Uncertainty principles compared for a three-term power-law potential in five dimensions

(a) A particle in five dimensions has H = −∇² + V with V = r⁴/2 + r²/4 + 14/r² (ħ²/2m = 1). E₀ is its lowest energy with angular momentum ℓ = 1. Find which inequalities for the kinetic energy T bound E₀, and how well.
(b) As in (a), with V = r⁴/2 + r²/4 + 18/r² and ℓ = 2.
(c) As in (a), with V = r⁴/2 + r²/4 + 22/r² and ℓ = 3.

Bounds are rounded outwards (lower ones down, upper ones up). Gaps and percentages come from the rounded numbers as printed.

(a) Writing ψ = rYf(r), with Y a spherical harmonic, makes f a radial function in 7 dimensions, with ∇²f = f″ + 6f′/r and weight r⁶.

The radial field r^q has divergence (q + 6)r^(q − 1), so Cauchy–Schwarz gives 4T⟨r^(2q)⟩ ≥ (q + 6)²⟨r^(q − 1)⟩². The power means ⟨r^k⟩^(1/k) grow with k.

Hardy, q = −1. T ≥ (25/4)⟨1/r²⟩, so H ≥ U = r⁴/2 + r²/4 + 81/(4r²), and
  r²(U − 59/5) = r⁶/2 + r⁴/4 − 59r²/5 + 81/4 = (r² − 13/5)²(r²/2 + 87/40) + (27/40)(r² − 43/15)² ≥ 0
gives E₀ ≥ 59/5 = 11.8.

Coulomb, q = 0. With s = 1/⟨1/r⟩, T ≥ 9/s², while ⟨r⁴⟩ ≥ s⁴, ⟨r²⟩ ≥ s² and ⟨1/r²⟩ ≥ 1/s². So ⟨H⟩ ≥ F = s⁴/2 + s²/4 + 23/s², and
  s²(F − 64/5) = s⁶/2 + s⁴/4 − 64s²/5 + 23 = (s² − 8/3)²(s²/2 + 11/12) + 2(s² − 43/15)² + 31/675 ≥ 0
gives E₀ ≥ 64/5 = 12.8.

Heisenberg, q = 1. With s = √⟨r²⟩, T ≥ 49/(4s²), while ⟨r⁴⟩ ≥ s⁴, ⟨r²⟩ = s² and ⟨1/r²⟩ ≥ 1/s². So ⟨H⟩ ≥ F = s⁴/2 + s²/4 + 105/(4s²), and
  s²(F − 349/25) = s⁶/2 + s⁴/4 − 349s²/25 + 105/4 = (1/2)s²(s² − 3)² + (13/4)(s² − 71/25)² + 23/625 ≥ 0
gives E₀ ≥ 349/25 = 13.96.

Upper bound. The mean energy of any trial state is at least E₀. Take f = φ = r³ e^(−9r²/8), so that f′/φ = 3/r − 9r/4. Averaging over the normalized φ², ⟨rⁿ⁺²⟩/⟨rⁿ⟩ = 2(n + 13)/9, so ⟨1/r²⟩ = 9/22, ⟨r²⟩ = 26/9 and ⟨r⁴⟩ = 260/27. Then
  kinetic = ⟨81r²/16 − 27/2 + 9/r²⟩ = 117/8 − 27/2 + 81/22 = 423/88
  potential = ⟨r⁴/2 + r²/4 + 14/r²⟩ = 130/27 + 13/18 + 63/11 = 6691/594
and E₀ ≤ 423/88 + 6691/594 = 38185/2376 < 16.072.

So 13.960 ≤ E₀ ≤ 16.072, a gap of 31% of the height above the bottom of the well (6.75). Numerically (uncertified) E₀ ≈ 16.0552. On the same scale the lower bounds 11.800, 12.800 and 13.960 miss it by 63%, 48% and 31%, and the upper by 0.25%.

(b) Writing ψ = r²Yf(r), with Y a spherical harmonic, makes f a radial function in 9 dimensions, with ∇²f = f″ + 8f′/r and weight r⁸.

The radial field r^q has divergence (q + 8)r^(q − 1), so Cauchy–Schwarz gives 4T⟨r^(2q)⟩ ≥ (q + 8)²⟨r^(q − 1)⟩².

Hardy, q = −1. T ≥ (49/4)⟨1/r²⟩, so H ≥ U = r⁴/2 + r²/4 + 121/(4r²), and
  r²(U − 61/4) = r⁶/2 + r⁴/4 − 61r²/4 + 121/4 = (r² − 3)²(r²/2 + 51/16) + (1/16)(r² − 5)² ≥ 0
gives E₀ ≥ 61/4 = 15.25.

Coulomb, q = 0. With s = 1/⟨1/r⟩, T ≥ 16/s², while ⟨r⁴⟩ ≥ s⁴, ⟨r²⟩ ≥ s² and ⟨1/r²⟩ ≥ 1/s². So ⟨H⟩ ≥ F = s⁴/2 + s²/4 + 34/s², and
  s²(F − 33/2) = s⁶/2 + s⁴/4 − 33s²/2 + 34 = (s² − 3)²(s²/2 + 1) + (9/4)(s² − 10/3)² ≥ 0
gives E₀ ≥ 33/2 = 16.5.

Heisenberg, q = 1. With s = √⟨r²⟩, T ≥ 81/(4s²), while ⟨r⁴⟩ ≥ s⁴, ⟨r²⟩ = s² and ⟨1/r²⟩ ≥ 1/s². So ⟨H⟩ ≥ F = s⁴/2 + s²/4 + 153/(4s²), and
  s²(F − 107/6) = s⁶/2 + s⁴/4 − 107s²/6 + 153/4 = (s² − 10/3)²(s²/2 + 98/33) + (27/44)(s² − 79/27)² ≥ 0
gives E₀ ≥ 107/6 > 17.833.

Upper bound. Take f = φ = r^(7/2) e^(−5r²/4), so that f′/φ = 7/(2r) − 5r/2. Averaging over the normalized φ², ⟨rⁿ⁺²⟩/⟨rⁿ⟩ = (n + 16)/5, so ⟨1/r²⟩ = 5/14, ⟨r²⟩ = 16/5 and ⟨r⁴⟩ = 288/25. Then
  kinetic = ⟨25r²/4 − 35/2 + 49/(4r²)⟩ = 20 − 35/2 + 35/8 = 55/8
  potential = ⟨r⁴/2 + r²/4 + 18/r²⟩ = 144/25 + 4/5 + 45/7 = 2273/175
and E₀ ≤ 55/8 + 2273/175 = 27809/1400 < 19.864.

So 17.833 ≤ E₀ ≤ 19.864, a gap of 23% of the height above the bottom of the well (8.88). Numerically (uncertified) E₀ ≈ 19.8306. On the same scale the lower bounds 15.250, 16.500 and 17.833 miss it by 52%, 38% and 22%, and the upper by 0.38%.

(c) Writing ψ = r³Yf(r), with Y a spherical harmonic, makes f a radial function in 11 dimensions, with ∇²f = f″ + 10f′/r and weight r¹⁰.

The radial field r^q has divergence (q + 10)r^(q − 1), so Cauchy–Schwarz gives 4T⟨r^(2q)⟩ ≥ (q + 10)²⟨r^(q − 1)⟩².

Hardy, q = −1. T ≥ (81/4)⟨1/r²⟩, so H ≥ U = r⁴/2 + r²/4 + 169/(4r²), and
  r²(U − 476/25) = r⁶/2 + r⁴/4 − 476r²/25 + 169/4 = (r² − 17/5)²(r²/2 + 73/20) + 7/125 ≥ 0
gives E₀ ≥ 476/25 = 19.04.

Coulomb, q = 0. With s = 1/⟨1/r⟩, T ≥ 25/s², while ⟨r⁴⟩ ≥ s⁴, ⟨r²⟩ ≥ s² and ⟨1/r²⟩ ≥ 1/s². So ⟨H⟩ ≥ F = s⁴/2 + s²/4 + 47/s², and
  s²(F − 163/8) = s⁶/2 + s⁴/4 − 163s²/8 + 47 = (s² − 7/2)²(s²/2 + 11/3) + (1/12)(s² − 5)² ≥ 0
gives E₀ ≥ 163/8 = 20.375.

Heisenberg, q = 1. With s = √⟨r²⟩, T ≥ 121/(4s²), while ⟨r⁴⟩ ≥ s⁴, ⟨r²⟩ = s² and ⟨1/r²⟩ ≥ 1/s². So ⟨H⟩ ≥ F = s⁴/2 + s²/4 + 209/(4s²), and
  s²(F − 196/9) = s⁶/2 + s⁴/4 − 196s²/9 + 209/4 = (s² − 11/3)²(s²/2 + 171/44) + s⁴/33 ≥ 0
gives E₀ ≥ 196/9 > 21.777.

Upper bound. Take f = φ = r^(7/2) e^(−5r²/4), so that f′/φ = 7/(2r) − 5r/2. Averaging over the normalized φ², ⟨rⁿ⁺²⟩/⟨rⁿ⟩ = (n + 18)/5, so ⟨1/r²⟩ = 5/16, ⟨r²⟩ = 18/5 and ⟨r⁴⟩ = 72/5. Then
  kinetic = ⟨25r²/4 − 35/2 + 49/(4r²)⟩ = 45/2 − 35/2 + 245/64 = 565/64
  potential = ⟨r⁴/2 + r²/4 + 22/r²⟩ = 36/5 + 9/10 + 55/8 = 599/40
and E₀ ≤ 565/64 + 599/40 = 7617/320 < 23.804.

So 21.777 ≤ E₀ ≤ 23.804, a gap of 18% of the height above the bottom of the well (11.3). Numerically (uncertified) E₀ ≈ 23.7878. On the same scale the lower bounds 19.040, 20.375 and 21.777 miss it by 42%, 30% and 18%, and the upper by 0.14%.